How much charge puts NaH¹¹⁺'s 5gγ level at −3.125?

An electron in ℝ³ has H = −½Δ − λ(11/r_A + 1/r_B) in atomic units, with A and B fixed 2 apart. 5gγ is the lowest level with axial angular momentum 4. We enclose the coupling λ at which its energy is −3.125.

Bounds are rounded outwards (lower ones down, upper ones up), and the denominator ⟨P·WP⟩ is rounded down. Gaps come from the printed bounds.

Put ξ = (r_A+r_B)/2, η = (r_B−r_A)/2 and ψ = (x+iy)⁴e^(−2.5ξ)P(ξ,η), with AB along z. Times 2r_Ar_B, the equation becomes LP = λWP, with W = 24ξ + 20η ≥ 4 and
LP = −(ξ²−1)(P_ξξ − 5P_ξ) − 10ξ(P_ξ − 2.5P) − (1−η²)(P_ηη − 6.25P) + 10ηP_η.
L is symmetric for the weight [(ξ²−1)(1−η²)]⁴e^(−5ξ), under which ξ and η are independent, with ⟨ξ⟩ = 8359/3630, ⟨ξ²⟩ = 10174/1815, ⟨η²⟩ = 1/11, ⟨η⁴⟩ = 3/143, ⟨η⁶⟩ = 1/143, ⟨η⁸⟩ = 7/2431, ⟨η¹⁰⟩ = 63/46189 and ⟨η¹²⟩ = 3/4199.

λ is the lowest eigenvalue of this problem, and Temple's bound needs a floor ρ under the second. The values of 1/λ are the eigenvalues of the attraction relative to −½Δ + 3.125. For one charge Z they are (2/5)Z times 1/5 (once), 1/6, 1/7, …, from hydrogen's levels at m = 4. By Weyl's inequality, the sum's second is at most A's second plus B's first. So 1/λ₂ ≤ (22/5)(1/6) + (2/5)(1/5), and ρ = 75/61 will do. Adding the two top ones already gives λ ≥ 25/24.

L acts as
L(1) = 6.25 + 25ξ − 6.25η²,
L(η) = 16.25η + 25ξη − 6.25η³,
L(η²) = −2 + 28.25η² + 25ξη² − 6.25η⁴,
L(η³) = −6η + 42.25η³ + 25ξη³ − 6.25η⁵,
L(η⁴) = −12η² + 58.25η⁴ + 25ξη⁴ − 6.25η⁶,
so P = 4 + 9η + 11η² + 8η³ + 3η⁴ has LP = 3 + 100ξ + 98.25η + 225ξη + 249.75η² + 275ξη² + 281.75η³ + 200ξη³ + 106η⁴ + 75ξη⁴ − 50η⁵ − 18.75η⁶ and WP = 96ξ + 80η + 216ξη + 180η² + 264ξη² + 220η³ + 192ξη³ + 160η⁴ + 72ξη⁴ + 60η⁵.
Then ⟨P·LP⟩/⟨P·WP⟩ ≈ 2555.620/2395.866, the mean, is between 1.06667 and 1.06668, so λ ≤ 1.06668. The residual f = LP − 1.07WP is
3 − 2.72ξ + 12.65η − 6.12ξη + 57.15η² − 7.48ξη² + 46.35η³ − 5.44ξη³ − 65.2η⁴ − 2.04ξη⁴ − 114.2η⁵ − 18.75η⁶.
Averaged over η, f² is about 78.513 − 70.873ξ + 17.738ξ², and its exact coefficients give ⟨f²⟩ ≤ 14.8. The variance is at most ⟨f²/W⟩/⟨P·WP⟩, and W ≥ 4 puts that under 14.8/(4×2395.866) ≤ 0.00155. Temple's bound, mean − variance/(ρ − mean), is λ ≥ 1.06667 − 0.00155/(75/61 − 1.06668) ≥ 1.0571.

Goerisch's device recovers what W ≥ 4 wastes: for any polynomial w, ⟨f²/W⟩ ≤ 2⟨fw⟩ − ⟨Ww²⟩ + ⟨(f−Ww)²⟩/4. From 3.70 at w = 0, the best w of degrees (0,1) in ξ and η gives 2.89 (λ ≥ 1.05926), (1,2) gives 1.92 (λ ≥ 1.06174), (1,4) gives 0.450 (λ ≥ 1.06551), (2,6) gives 0.240 (λ ≥ 1.06605) and (4,8) gives 0.231 (λ ≥ 1.06607).

At w = 0, dropping any term but the 4 from 4 + 9η + 11η² + 8η³ + 3η⁴ leaves only λ ≤ 1.13 without 9η, only λ ≤ 1.09 without 11η², [0.78, 1.08] without 8η³ and [1.042, 1.067] without 3η⁴.

Lehmann's method maximizes Temple's bound over all P of given degrees in ξ and η, still with ρ = 75/61. The small w has the same degrees as P, and the large w, which the gap refers to, one more in ξ and two more in η. Each row raises whichever degree turns out to help more.
degrees | λ ≥ (small w) | λ ≥ (large w) | λ ≤ | gap/λ | time
(0,0) | none | 0.907 | 1.145 | 22% | 1 ms
(0,1) | 0.884 | 1.049 | 1.083 | 3.2% | 2 ms
(0,2) | 1.0362 | 1.0624 | 1.0690 | 0.62% | 3 ms
(0,3) | 1.0590 | 1.0654 | 1.0669 | 0.14% | 4 ms
(0,4) | 1.06347 | 1.06616 | 1.06661 | 0.042% | 6 ms
(1,4) | 1.06605 | 1.06638 | 1.06650 | 0.011% | 20 ms
(1,5) | 1.066326 | 1.066451 | 1.066480 | 0.0027% | 30 ms
(2,5) | 1.0664398 | 1.0664691 | 1.0664762 | 0.00067% | 60 ms
(2,6) | 1.0664624 | 1.0664731 | 1.0664757 | 0.00024% | 80 ms

By scaling, charges 11 and 1 at the distance 2λ have the energy (−3.125)/λ². By the virial theorem, distance times energy falls as they part, so NaH¹¹⁺ at 2 has 5gγ above (−3.125)/1.066473 ≥ −2.931.